Three quarks of masses 1, 3 and 5 with linear forces alone

In the 3D continuum (ħ = 1), with no exchange symmetry imposed, H = p₁²/2 + p₂²/6 + p₃²/10 + Σ rᵢⱼ. Bound the lowest energy E at zero total momentum.

Final and intermediate bounds are rounded outwards (lower ones down, upper ones up), with their coefficients rounded in the safe direction. Gaps come from the printed numbers.

1. Sharing the kinetic energy. Each of these momenta is conjugate to its pair's separation, and is squared using p₁ + p₂ + p₃ = 0:
k₁₂ = 2p₁/3 − p₂/3, k₁₂² = 2p₁²/3 + p₂²/3 − 2p₃²/9
k₁₃ = 3p₁/4 − p₃/4, k₁₃² = 3p₁²/4 − 3p₂²/16 + p₃²/4
k₂₃ = p₂/2 − p₃/2, k₂₃² = −p₁²/4 + p₂²/2 + p₃²/2
The kinetic energy is at least 0.41k₁₂² + 0.368k₁₃² + 0.198k₂₃², term by term:
p₁²: (2/3)·0.41 + (3/4)·0.368 − (1/4)·0.198 ≤ 1/2
p₂²: (1/3)·0.41 − (3/16)·0.368 + (1/2)·0.198 = 1/6
p₃²: −(2/9)·0.41 + (1/4)·0.368 + (1/2)·0.198 ≤ 0.1

2. The pairs. H is at least the sum of three pair Hamiltonians, each its ak² plus its potential. If φu > 0 and Q = r(h − ε)(φu)/φ ≥ 0, then h ≥ ε, by Barta's inequality. The polynomial u is the series solution of Q = 0, cut off and rounded down.
As 0.41 ≥ 1/2.44, pair 12 is at least h/2.44, with h = −∇² + 2.44r.
ε = 4.12, φ = exp(−2.6r): Q = −ru″ − (2 − 5.2r)u′ + (5.2 − 10.88r + 2.44r²)u.
Then u = 1 + 2.6r + 2.69r² + 1.34r³ gives Q ≥ 0.02r + 0.036r² + 4.948r³ − 8.016r⁴ + 3.269r⁵ ≥ 0, as 8.016² ≤ 4·4.948·3.269.
As 0.368 ≥ 1/2.72, pair 13 is at least h/2.72, with h = −∇² + 2.72r.
ε = 4.43, φ = exp(−2.7r): Q = −ru″ − (2 − 5.4r)u′ + (5.4 − 11.72r + 2.72r²)u.
Then u = 1 + 2.7r + 2.90r² + 1.50r³ gives Q ≥ 0.04r + 0.056r² + 5.756r³ − 9.692r⁴ + 4.08r⁵ ≥ 0, as 9.692² ≤ 4·5.756·4.08.
As 0.198 ≥ 1/5.06, pair 23 is at least h/5.06, with h = −∇² + 5.06r.
ε = 6.70, φ = exp(−3.3r): Q = −ru″ − (2 − 6.6r)u′ + (6.6 − 17.59r + 5.06r²)u.
Then u = 1 + 3.3r + 4.32r² + 2.71r³ gives Q ≥ 0.05r + 0.029r² + 12.25r³ − 25.81r⁴ + 13.71r⁵ ≥ 0, as 25.81² ≤ 4·12.25·13.71.
So E ≥ 4.12/2.44 + 4.43/2.72 + 6.70/5.06 ≥ 4.641.

3. A Gaussian. Take ψ = exp(−(2r₁₂² + 3r₁₃² + 6r₂₃²)/2), and read its coefficients as conductances, with Laplacian
L = [5, −2, −3; −2, 8, −6; −3, −6, 9].
With node 3 grounded, its inverse is [8, 2; 2, 5]/36.
The resistances Rᵢⱼ are 9 (12), 8 (13) and 5 (23), over 36. Each component of rᵢⱼ has the variance Rᵢⱼ/2, so ⟨r⟩ = 2√(R/π) and ⟨1/r⟩ = 2/√(πR), while ⟨pᵢ²⟩ = 3Lᵢᵢ/2. The kinetic energy is (3/4)(5 + 8/3 + 9/5) = 7.1, and Σ⟨r⟩ = 2(√9 + √8 + √5)/√(36π) ≤ 1.5167.

4. The upper bound. Stretching that state by t gives ⟨H⟩ ≤ 7.1/t² + 1.5167t. At t = 2.1, E ≤ 4.796.

Result: 4.641 ≤ E ≤ 4.796. The gap is 9.6% of the trial state's kinetic energy, 7.1/2.1² ≈ 1.61. Exact pair levels, which guided each ε, would give 4.774, and a basis of Gaussians gives 4.782 (both uncertified).

Second case. With no exchange symmetry imposed, H = p₁²/2 + p₂²/6 + p₃²/10 + Σ (rᵢⱼ − 1/(10rᵢⱼ)).

1. Sharing the kinetic energy. As in the last case.

2. The pairs.
As 0.41 ≥ 1/2.44, pair 12 is at least h/2.44, with h = −∇² − 0.244/r + 2.44r.
ε = 3.84, φ = exp(−2.6r): Q = −ru″ − (2 − 5.2r)u′ + (4.956 − 10.6r + 2.44r²)u.
Then u = 1 + 2.478r + 2.427r² + 1.120r³ gives Q ≥ 0.004568r + 0.002212r² + 3.3428r³ − 5.9502r⁴ + 2.7328r⁵ ≥ 0, as 5.9502² ≤ 4·3.3428·2.7328.
As 0.368 ≥ 1/2.72, pair 13 is at least h/2.72, with h = −∇² − 0.272/r + 2.72r.
ε = 4.10, φ = exp(−2.7r): Q = −ru″ − (2 − 5.4r)u′ + (5.128 − 11.39r + 2.72r²)u.
Then u = 1 + 2.56r + 2.59r² + 1.23r³ gives Q ≥ 0.008 + 0.02168r + 0.05512r² + 3.696r³ − 6.965r⁴ + 3.345r⁵ ≥ 0, as 6.965² ≤ 4·3.696·3.345.
As 0.198 ≥ 1/5.06, pair 23 is at least h/5.06, with h = −∇² − 0.506/r + 5.06r.
ε = 5.95, φ = exp(−3.4r): Q = −ru″ − (2 − 6.8r)u′ + (6.294 − 17.51r + 5.06r²)u.
Then u = 1 + 3.14r + 3.93r² + 2.35r³ gives Q ≥ 0.014 + 0.02516r + 0.06202r² + 9.805r³ − 21.27r⁴ + 11.89r⁵ ≥ 0, as 21.27² ≤ 4·9.805·11.89.
So E ≥ 3.84/2.44 + 4.10/2.72 + 5.95/5.06 ≥ 4.257.

3. A Gaussian. Take ψ = exp(−(2r₁₂² + 3r₁₃² + 6r₂₃²)/2), and read its coefficients as conductances, with Laplacian
L = [5, −2, −3; −2, 8, −6; −3, −6, 9].
With node 3 grounded, its inverse is [8, 2; 2, 5]/36.
The resistances Rᵢⱼ are 9 (12), 8 (13) and 5 (23), over 36. The kinetic energy is (3/4)(5 + 8/3 + 9/5) = 7.1, Σ⟨1/r⟩ = 2√(36/π)·(1/√9 + 1/√8 + 1/√5) ≥ 7.6781, and Σ⟨r⟩ = 2(√9 + √8 + √5)/√(36π) ≤ 1.5167.

4. The upper bound. Stretching that state by t gives ⟨H⟩ ≤ 7.1/t² + 1.5167t − 0.76781/t. At t = 2, E ≤ 4.425.

Result: 4.257 ≤ E ≤ 4.425. The gap is 9.4% of the trial state's kinetic energy, 7.1/2² ≈ 1.78. Exact pair levels would give 4.392, and a basis of Gaussians gives 4.403 (both uncertified).